A donor in a flat parabolic dot

The confinement has ω_x = 1 and ω_y = 4. In effective atomic units and without spin, H = ½p² + ½x² + 8y² − 1/r. Enclose E, the lowest level with odd parity under x → −x and even parity under y → −y, in the 2D continuum.

Bounds, including intermediate ones, are rounded outwards (lower ones down, upper ones up). Gaps and percentages come from the printed numbers.

Expanded, H = H₀ − 1/r with H₀ = ½p² + ½x² + 8y². Its normal modes have Ω = 1 along x, with one quantum of 1 for the odd parity; Ω = 4 along y. So its spectrum in the sector starts at E₀ = 3.5.

Dropping the harmonic terms leaves the Coulomb level n = 3/2, so E ≥ −2/9. Giving 0.16p² to the attraction puts its level n = 3/2 at −(2/9)/0.32. Then H₀ − 0.16p² starts at 3.5·√0.68 ≥ 2.886. Together, E ≥ 2.191. From above, the trial function r e^(−λr) with n, abs(m) = 3/2, 1 has ⟨H⟩ = 0.5λ² − (2/3)λ + (95/8)/λ², and λ = 2.4 gives E ≤ 3.342.

To prove E ≥ ε, show that H − ε has no negative eigenvalue. For a share t of the kinetic energy, write H − ε = [t(p² + λ²)/2 − 1/r] + W. The bracket is diagonal in the Sturmians, which are Coulomb functions with the common exponent λ and ⟨1/r⟩ = 1. Its entries are tλn − 1, with n = radial nodes + |m| + ½, so only the first few are negative. If W ≥ 0, then W ≥ WP(PWP)⁻¹PW for any projector P (Aronszajn), and with P on a few Sturmians that leaves a finite matrix. For one function φ, with w = ⟨s, Wφ⟩ on each Sturmian s, the determinant changes sign, so that one negative eigenvalue is lifted, if ⟨φ, Wφ⟩ + Σw²/(tλn − 1) < 0. Sturmians left out of a table have w = 0.

Take t = 0.185, λ = 3 and ε = 2.327. Then H₀ − 0.0925p² starts at 3.5·√0.815 ≥ 3.1597. That is at least ε + tλ²/2 = 3.1595, so W ≥ 0. For the single Sturmian φ with n, abs(m) = 3/2, 1,
  Wφ = [3.6675/r − 6.827 + ½x² + 8y²]φ.
The table has each operator's element between s and φ at λ = 1. By scaling, w is their sum with the weights −6.827/3 ≈ −2.2757, 0.5/3³ ≈ 0.018519 and 8/3³ ≈ 0.29630, plus 3.6675 for s = φ.
s (n, abs(m)) | overlap | x² | y² | w | tλn − 1 | w²/(tλn − 1)
3/2, 1 | 3/2 | 45/8 | 15/8 | 0.9137 | −0.1675 | −4.984
5/2, 1 | −√3/2 | −45√3/8 | −15√3/8 | 0.8281 | 0.3875 | 1.770
7/2, 1 | 0 | 45√6/16 | 15√6/16 | 0.8080 | 0.9425 | 0.6927
7/2, 3 | 0 | 21√10/16 | −21√10/16 | −1.153 | 0.9425 | 1.411
9/2, 1 | 0 | −9√10/16 | −3√10/16 | −0.2086 | 1.4975 | 0.02906
9/2, 3 | 0 | −3√70/16 | 3√70/16 | 0.4358 | 1.4975 | 0.1268
The last column and ⟨φ, Wφ⟩ = 0.9137 add up to −0.041 < 0. That lifts the bracket's only negative entry, so E ≥ 2.327.

Now P takes all Sturmians with n ≤ N. The upper bound is Rayleigh–Ritz's in the same shells, with its own λ, and both are checked in interval arithmetic.
N | functions | λ | t | lower | upper | gap/binding | seconds, given λ
3/2 | 1 | 3 | 0.185 | 2.32 | 3.35 | 0.93 | 0.01
5/2 | 2 | 2.4 | 0.241 | 2.355 | 3.05 | 0.63 | 0.01
7/2 | 4 | 3.5 | 0.1415 | 2.374 | 2.55 | 0.16 | 0.02
11/2 | 9 | 4 | 0.1133 | 2.3893 | 2.417 | 0.025 | 0.02
15/2 | 16 | 4 | 0.1129 | 2.3923 | 2.3967 | 0.0040 | 0.02
21/2 | 30 | 4 | 0.1129 | 2.39330 | 2.39378 | 4.3e-4 | 0.03
29/2 | 56 | 5 | 0.07746 | 2.3934341 | 2.3934459 | 1.1e-5 | 0.05
41/2 | 110 | 5 | 0.07746 | 2.39344041 | 2.39344088 | 4.2e-7 | 0.1
The binding energy obeys 1.10655912 ≤ E₀ − E ≤ 1.10655959, and relative gaps use its lower end. The earlier lower bounds fall short of the best upper one by 236% (free atom), 18% (shared kinetic energy) and 6.0% (one-function projection). For a host like GaN (mass 0.22, permittivity 9.5) the energy unit is 66.3 meV, so this level lies about 73.4 meV below E₀.

Keeping only the lowest angular momenta, at N = 29/2 and the same λ, with t searched afresh:
max abs(m) | its weight in ψ at N = 41/2 (uncertified) | lower | upper
1 | 0.8977 | 2.339 | 2.98
3 | 0.0918 | 2.387 | 2.489
5 | 0.0094 | 2.3928 | 2.409
7 | 9.8e-4 | 2.39335 | 2.3956
9 | 1.0e-4 | 2.393426 | 2.39372

The best Ritz function's moments (uncertified), with the first trial's in brackets, are ⟨1/r⟩ ≈ 1.21 (1.60), ⟨x²⟩ ≈ 1.09 (0.651) and ⟨y²⟩ ≈ 0.119 (0.217).

Varying a factor on the confining frequencies:
factor | E₀ | binding at least | at most
0.3 | 1.05 | 0.6565 | 0.6567
0.7 | 2.45 | 0.9431 | 0.9432
1 | 3.5 | 1.1065 | 1.1066
1.4 | 4.9 | 1.2903 | 1.2904

The sector's lowest level of H + gy² is concave in g, and its slope is the mean ⟨y²⟩. So the chords between lower bounds at ±g and E ≤ 2.39344088 enclose that mean.
g | lower at g | lower at −g | mean ≥ | ≤
0.1 | 2.40531321 | 2.38149765 | 0.11872 | 0.11944
0.01 | 2.39463080 | 2.39224924 | 0.11899 | 0.11917
0.002 | 2.39367854 | 2.39320219 | 0.11883 | 0.11935